Delsarte–Yudin bounds for 60 particles on the sphere S⁹ with the Yukawa repulsion exp(−3r)/r

N = 60 classical particles lie on the unit sphere in ℝ¹⁰, and r is the chord between two. The energy E sums exp(−3r)/r over all 1770 pairs, and E₀ is its minimum.

Bounds are rounded outwards (lower ones down, upper ones up). Gaps come from the printed bounds.

Write exp(−3r)/r as f(t), with t = x·y = 1 − r²/2. The zonal polynomials of S⁹ are P₁ = t, P₂ = (10t² − 1)/9, P₃ = (4t³ − t)/3, P₄ = (56t⁴ − 24t² + 1)/33, … By the addition theorem, each structure factor S_k = 1 + (1/30) Σ_pairs P_k(t) is a sum of squares. For h = Σ c_k P_k,
E = 1800 c₀ − 30 h(1) + Σ_pairs (f − h) + 30 Σ_(k≥1) c_k S_k,
so E₀ ≥ 1800 c₀ − 30 h(1) if h ≤ f and c₁, c₂, … ≥ 0.

Where should h touch f? The uniform moments are ⟨t^j⟩ = 0, 1/10, 0, 1/40, … If S₁ to S_m vanished, a particle's 59 partners would have Σ t^j = 60⟨t^j⟩ − 1 = −1, 5, −1, 1/2, … up to j = m. Rule m, the Gauss or Radau quadrature for these sums, puts w partners at each root t of a polynomial. As f's derivatives are nonnegative, its Hermite interpolant there is an h ≤ f. Each has c_k ≥ 0, and proves E₀ ≥ 30 Σ w f. The last column is the rule's own 1 + Σ w P_(m+1)(t), which no real configuration can make negative. All entries are calculated from the unrounded t and w.
m | polynomial | t (w) | f(t) | lower bound | S_(m+1)
1 | 59t + 1 | −0.017 (59) | 0.009721 | 17.20 | −5.5
2 | (t + 1)(29t − 2) | −1 (4.74), 2/29 (54.26) | 0.001239, 0.01222 | 20.06 | −5.0
3 | 49t² + 9t − 4 | −0.392 (22.14), 0.208 (36.86) | 0.004016, 0.01823 | 22.823 | 0.16
At m = 4 the rule needs w = −0.18 at t = −1. Rule 3 has S₅ = 1.8, S₆ = 1.5, S₇ = 0.53, S₈ = 0.82, S₉ = 1.2, and nothing negative up to k = 16, so by duality those degrees add nothing.

For an explicit h of degree 3, round the nodes to −0.4, −0.4, 0.2, 0.2 (doubled where h is tangent). Calculated unrounded and shown to 6 decimals, f's divided differences are
order 0: 0.003947, 0.003947, 0.017779, 0.017779
order 1: 0.008486, 0.023053, 0.053279
order 2: 0.024278, 0.050376
order 3: 0.043496
h = 0.003947 + 0.008486(t + 0.4) + 0.024278(t + 0.4)² + 0.043496(t + 0.4)²(t − 0.2)
= 0.009834 + 0.027909t + 0.050376t² + 0.043496t³
= 0.014872 + 0.038783 P₁ + 0.045338 P₂ + 0.032622 P₃.
Here f − h = (t + 0.4)²(t − 0.2)² f⁽⁴⁾(ξ)/24 ≥ 0, h(1) = 0.1316 and E₀ ≥ 22.82.

The best of 1000 numerical descents has, numerically, 60 inequivalent sites, with t from −0.551 to 0.375. Its verified energy gives 22.823 ≤ E₀ ≤ 23.039. Random positions average 30.824, so the correlation energy (the amount that the upper bound saves) is 7.785. Relative to the correlation energy, the gap is 75% at degree 1, 38% at 2 and 2.8% at 3.

Of the remaining gap of 0.216, Σ (f − h) supplies 90.0% (all shares are uncertified, and from unrounded values). Here the trial's pairs are assigned to the relaxed optimum's nearest shell in t:
r | partners, relaxed | partners, trial | share of gap
1.258 | 36.9 | 36.73 | 57.8%
1.669 | 22.1 | 22.27 | 32.2%
The S_k supply 10.0%. Forbidding P_k at degree 3 adds the last column to the relative gap. A 0 means zero within the solvers' tolerance.
k | c_k | relaxed S_k | trial S_k | share of gap | loss
1 | 0.0391 | 0 | 1.6×10⁻⁶ | under 0.1% | 224%
2 | 0.0459 | 0 | 0.0016 | 1.1% | 72%
3 | 0.0339 | 0 | 0.019 | 8.9% | 35%

No slack term can exceed the gap, so a ground state has every r ≥ 0.57 (by interval bounds on the last f − h; the trial's least is 1.118) and S₁ ≤ 0.216/(30c₁) ≤ 0.19, or |Σx| ≤ 3.4.